Young-diagram inequalities for the SU(4) period-three chain

For each n ∈ ℤ, the sites aₙ, bₙ and cₙ have four states (colours), P swaps two sites, and

H = Σₙ [4 P(aₙ, bₙ) + 8 P(bₙ, cₙ) + 3 P(cₙ, aₙ₊₁)].

Bound the ground-state energy per cell, e, in exact rationals.

Bounds and percentage ranges are rounded outwards (lower ends down, upper ends up), but values after ≈ are rounded to the nearest. The gap and percentages come from the printed bounds.

Averaged over n, let x = ⟨P(aₙ, bₙ)⟩, y = ⟨P(bₙ, cₙ)⟩ and z = ⟨P(cₙ, aₙ₊₁)⟩, so that e = 4x + 8y + 3z. A block here is two groups of sites, with one coupling inside each and one between them. The sum P(A) of all swaps in a group equals Σ(column − row) over the boxes of its Young diagram, which has at most four rows and is written by row lengths. The swaps across are P(A; B) = P(A ∪ B) − P(A) − P(B), and α⊗β → γ gives the diagrams of A, B and A ∪ B. A block's lowest level is a linear inequality on the means, and a linear program combines these.

Single bonds give x ≥ −1, y ≥ −1 and z ≥ −1, so e ≥ −4 − 8 − 3 = −15. Such blocks of three, four, five or six gain nothing in x, y and z alone.

Bring in the uncoupled p = ⟨P(aₙ, cₙ)⟩ and q = ⟨P(bₙ, aₙ₊₁)⟩, which must cancel in the end:
- 2P(a₁, c₁; b₁) − P(a₁, c₁) is least for [11]⊗[1] → [111], at 2(−3 + 1) − (−1) = −3, tied with [2]⊗[1] → [21], so 2x + 2y − p ≥ −3.
- P(b₁, c₁, b₂, c₂; a₂) is least for [211]⊗[1] → [2111], at −5 + 2 = −3, so x + z + p + q ≥ −3.
- 2P(b₁, a₂; c₁) − P(b₁, a₂) is least for [11]⊗[1] → [111], at 2(−3 + 1) − (−1) = −3, tied with [2]⊗[1] → [21], so 2y + 2z − q ≥ −3.
Then e = x + (2x + 2y − p) + (x + z + p + q) + 4y + (2y + 2z − q) ≥ −1 − 3 − 3 − 4 − 3 = −14. An optimal point is x = −1, y = −1, z = −2/3, p = −1, q = −1/3.

Bring in the uncoupled r = ⟨P(aₙ, aₙ₊₁)⟩, which must cancel in the end:
- P(a₁, b₁, c₁, b₂, c₂; a₂) is least for [221]⊗[1] → [2211], at −5 + 2 = −3, tied with [311]⊗[1] → [3111], so x + z + p + q + r ≥ −3.
- 2P(a₁, a₂; c₁) − P(a₁, a₂) is least for [11]⊗[1] → [111], at 2(−3 + 1) − (−1) = −3, tied with [2]⊗[1] → [21], so 2z + 2p − r ≥ −3.
Then e = (5/3)(2x + 2y − p) + (1/6)(x + z + p + q) + (1/2)(x + z + p + q + r) + (10/3)y + (2/3)(2y + 2z − q) + (1/2)(2z + 2p − r) ≥ −5 − 1/2 − 3/2 − 10/3 − 2 − 3/2 = −83/6 ≈ −13.8333. An optimal point is x = −5/6, y = −1, z = −5/6, p = −2/3, q = −2/3, r = 0.

All two-group blocks of up to six among seven consecutive sites (ordered a₁, b₁, c₁, a₂, …), with 18 unknowns, give e ≥ −797/58 ≈ −13.7414 from 12 inequalities, a separate certificate that is not printed. The uncoupled p, q and r were picked with hindsight, by trying subsets of the means in this program's certificate.

From above, take products of antisymmetrized blocks. A swap is −1 inside one, and between blocks its mean is the chance of equal colours. Periods of 1, 2, 3 and 4 cells were searched.
- Single sites, repeated every cell: give colour 1 to a₁, colour 2 to b₁ and colour 3 to c₁. Then x = 0, y = 0 and z = 0, so e ≤ 0.
- Pairs, repeated every cell: antisymmetrize b₁c₁ in colours {1, 2}; give colour 3 to a₁. Then x = 0, y = −1 and z = 0, so e ≤ −8.
- Up to four sites, repeated every two cells: antisymmetrize a₁b₁c₁ in colours {1, 2, 3} and a₂b₂c₂ in colours {1, 2, 4}. Then x = −1, y = −1 and z = 2/9, so e ≤ −34/3 ≈ −11.3333.

Numerically, weighted clusters of 8 sites certify e ≥ −13.248 (0.6 s for the best cluster tried), and a matrix-product state of bond dimension 32 certifies e ≤ −12.774 (8 s). The gap between the rational bounds −797/58 (from all two-group blocks) and −34/3 is 2.41, about 15% of the best upper bound's depth below the infinite-temperature energy of 3.75. By the numerical bounds, the rational lower bound's own error is 20 to 41% of that gap.

The matrix-product state has x = −0.818, y = −0.959, z = −0.610, p = −0.629, q = −0.353 and r = 0.129 (uncertified). Its excess over −83/6, which includes its own error, is the sum of each inequality's slack times its multiplier:

inequality | slack | multiplier | product
2x + 2y − p ≥ −3 | 0.075 | 5/3 | 0.125
x + z + p + q ≥ −3 | 0.590 | 1/6 | 0.098
x + z + p + q + r ≥ −3 | 0.719 | 1/2 | 0.360
y ≥ −1 | 0.041 | 10/3 | 0.137
2y + 2z − q ≥ −3 | 0.215 | 2/3 | 0.143
2z + 2p − r ≥ −3 | 0.393 | 1/2 | 0.197

These products, from the rounded means, add up to 1.060.